Temple's inequality for a linear rotor in an axial field

(a) A linear rotor has H = L² + V with V = (1/2) cos θ − (1/2) cos³θ, in units of its rotational constant. E₀ is its lowest energy. Enclose E₀ from the mean and variance of H in simple states, with a proved bound on the next level.
(b) As in (a), with V = (1/2) cos θ − cos³θ.
(c) As in (a), with V = (1/2) cos θ − 2 cos³θ.

Bounds are rounded outwards (lower ones down, upper ones up), and energy variances are rounded up. Gaps and percentages come from the rounded numbers as printed.

(a) The ground state has no node, so work among functions of θ alone. Here ∇²ψ = ψ″ + ψ′ cot θ, with weight sin θ. With c = cos θ ∈ [−1, 1], V = c/2 − c³/2.

Let E₁ be the next level in this sector. Without V, level n is n(n + 1). Since
  V + 1/5 = −c³/2 + c/2 + 1/5 = (c + 3/5)²(11/20 − c/2) + (1/20)(c + 1/5)² ≥ 0
min–max gives E₁ ≥ 2 − 1/5 = 9/5.

If E₁ ≥ ρ, then (H − E₀)(H − ρ) ≥ 0, so a state of mean energy η < ρ and variance σ² gives Temple's bounds η − σ²/(ρ − η) ≤ E₀ ≤ η. Take ρ = 9/5.

For ψ = 1 − c/8, Hψ = c⁴/16 − c³/2 − c²/16 + c/4. Averaging over the normalized measure, ⟨cⁿ⁺²⟩/⟨cⁿ⟩ = (n + 1)/(n + 3) and odd moments vanish, so ⟨c²⟩ = 1/3, ⟨c⁴⟩ = 1/5, ⟨c⁶⟩ = 1/7 and ⟨c⁸⟩ = 1/9. Then
  ‖ψ‖² = ⟨c²/64 − c/4 + 1⟩ = 1/192 + 1 = 193/192
  (ψ, Hψ) = ⟨−c⁵/128 + c⁴/8 − 63c³/128 − 3c²/32 + c/4⟩ = 1/40 − 1/32 = −1/160
  ‖Hψ‖² = ⟨c⁸/256 − c⁷/16 + 31c⁶/128 + 3c⁵/32 − 63c⁴/256 − c³/32 + c²/16⟩ = 1/2304 + 31/896 − 63/1280 + 1/48 = 67/10080
so η = (−1/160)/(193/192) = −6/965 and σ² = (67/10080)/(193/192) − (6/965)² < 0.00658. Thus E₀ ≥ −6/965 − 0.00658/(9/5 + 6/965) > −0.0099.

So −0.0099 ≤ E₀ ≤ −0.0062, a gap of 2.0% of the zero-point energy (0.185). Numerically (uncertified) E₀ ≈ −0.00712. On the same scale the lower bound misses it by 1.5%, and the upper by 0.50%. By Eckart's inequality this state has a squared overlap of at least (ρ − η)/(ρ − E₀) ≥ (1743/965)/(9/5 + 0.0099) ≥ 0.9979 with the true one.

(b) With c = cos θ ∈ [−1, 1], V = c/2 − c³.

Without V, level n is n(n + 1). Since
  V + 1/2 = −c³ + c/2 + 1/2 = (1 − c)[(c + 1/2)² + 1/4] ≥ 0
min–max gives E₁ ≥ 2 − 1/2 = 3/2.

Take ρ = 3/2.

For ψ = 1, Hψ = c/2 − c³. Averaging over the normalized measure, ⟨cⁿ⁺²⟩/⟨cⁿ⟩ = (n + 1)/(n + 3) and odd moments vanish, so ⟨c²⟩ = 1/3, ⟨c⁴⟩ = 1/5 and ⟨c⁶⟩ = 1/7. Then
  (ψ, Hψ) = ⟨−c³ + c/2⟩ = 0
  ‖Hψ‖² = ⟨c⁶ − c⁴ + c²/4⟩ = 1/7 − 1/5 + 1/12 = 11/420
so η = 0 and σ² = 11/420. Thus E₀ ≥ −(11/420)/(3/2) = −11/630 > −0.017461.

For ψ = 1 + c³/12, Hψ = c⁴/24 − c⁶/12. With ⟨c⁸⟩ = 1/9, ⟨c¹⁰⟩ = 1/11 and ⟨c¹²⟩ = 1/13 as well,
  ‖ψ‖² = ⟨c⁶/144 + c³/6 + 1⟩ = 1/1008 + 1 = 1009/1008
  (ψ, Hψ) = ⟨−c⁹/144 + c⁷/288 − c⁶/12 + c⁴/24⟩ = −1/84 + 1/120 = −1/280
  ‖Hψ‖² = ⟨c¹²/144 − c¹⁰/144 + c⁸/576⟩ = 1/1872 − 1/1584 + 1/5184 = 71/741312
so η = (−1/280)/(1009/1008) = −18/5045 and σ² = (71/741312)/(1009/1008) − (18/5045)² < 0.000083. Thus E₀ ≥ −18/5045 − 0.000083/(3/2 + 18/5045) > −0.003624.

So −0.003624 ≤ E₀ ≤ −0.003567, a gap of 0.011% of the zero-point energy (0.496). Numerically (uncertified) E₀ ≈ −0.0035779. On the same scale the lower bounds −0.017461 and −0.003624 miss it by 2.8% and 0.0093%, and the upper bounds 0.000000 and −0.003567 by 0.72% and 0.0022%. By Eckart's inequality the last state has a squared overlap of at least (ρ − η)/(ρ − E₀) ≥ (15171/10090)/(3/2 + 0.003624) ≥ 0.999962 with the true one.

(c) With c = cos θ ∈ [−1, 1], V = c/2 − 2c³.

Without V, level n is n(n + 1). Since
  V + 3/2 = −2c³ + c/2 + 3/2 = (1 − c)[2(c + 1/2)² + 1] ≥ 0
min–max gives E₁ ≥ 2 − 3/2 = 1/2.

Take ρ = 1/2.

For ψ = 1 + c/2, Hψ = −c⁴ − 2c³ + c²/4 + 3c/2. Averaging over the normalized measure, ⟨cⁿ⁺²⟩/⟨cⁿ⟩ = (n + 1)/(n + 3) and odd moments vanish, so ⟨c²⟩ = 1/3, ⟨c⁴⟩ = 1/5, ⟨c⁶⟩ = 1/7 and ⟨c⁸⟩ = 1/9. Then
  ‖ψ‖² = ⟨c²/4 + c + 1⟩ = 1/12 + 1 = 13/12
  (ψ, Hψ) = ⟨−c⁵/2 − 2c⁴ − 15c³/8 + c² + 3c/2⟩ = −2/5 + 1/3 = −1/15
  ‖Hψ‖² = ⟨c⁸ + 4c⁷ + 7c⁶/2 − 4c⁵ − 95c⁴/16 + 3c³/4 + 9c²/4⟩ = 1/9 + 1/2 − 19/16 + 3/4 = 25/144
so η = (−1/15)/(13/12) = −4/65 and σ² = (25/144)/(13/12) − (4/65)² < 0.157. Thus E₀ ≥ −4/65 − 0.157/(1/2 + 4/65) > −0.34113.

For ψ = 1 + c/4 + c²/12 + c³/6, Hψ = −c⁶/3 − c⁵/6 − 5c⁴/12 + c³/24 + 5c²/8 − 1/6. With ⟨c¹⁰⟩ = 1/11 and ⟨c¹²⟩ = 1/13 as well,
  ‖ψ‖² = ⟨c⁶/36 + c⁵/36 + 13c⁴/144 + 3c³/8 + 11c²/48 + c/2 + 1⟩ = 1/252 + 13/720 + 11/144 + 1 = 346/315
  (ψ, Hψ) = ⟨−c⁹/18 − c⁸/18 − c⁷/6 − 29c⁶/72 − 47c⁵/288 − 17c⁴/48 + 49c³/288 + 11c²/18 − c/24 − 1/6⟩ = −1/162 − 29/504 − 17/240 + 11/54 − 1/6 = −4423/45360
  ‖Hψ‖² = ⟨c¹²/9 + c¹¹/9 + 11c¹⁰/36 + c⁹/9 − 37c⁸/144 − 35c⁷/144 − 235c⁶/576 + 31c⁵/288 + 305c⁴/576 − c³/72 − 5c²/24 + 1/36⟩ = 1/117 + 1/36 − 37/1296 − 235/4032 + 61/576 − 5/72 + 1/36 = 1619/117936
so η = (−4423/45360)/(346/315) = −4423/49824 and σ² = (1619/117936)/(346/315) − (4423/49824)² < 0.00462. Thus E₀ ≥ −4423/49824 − 0.00462/(1/2 + 4423/49824) > −0.09662.

So −0.09662 ≤ E₀ ≤ −0.08877, a gap of 0.56% of the zero-point energy (1.41). Numerically (uncertified) E₀ ≈ −0.089058. On the same scale the lower bounds −0.34113 and −0.09662 miss it by 18% and 0.54%, and the upper bounds −0.06153 and −0.08877 by 2.0% and 0.020%. By Eckart's inequality the last state has a squared overlap of at least (ρ − η)/(ρ − E₀) ≥ (29335/49824)/(1/2 + 0.09662) ≥ 0.986 with the true one.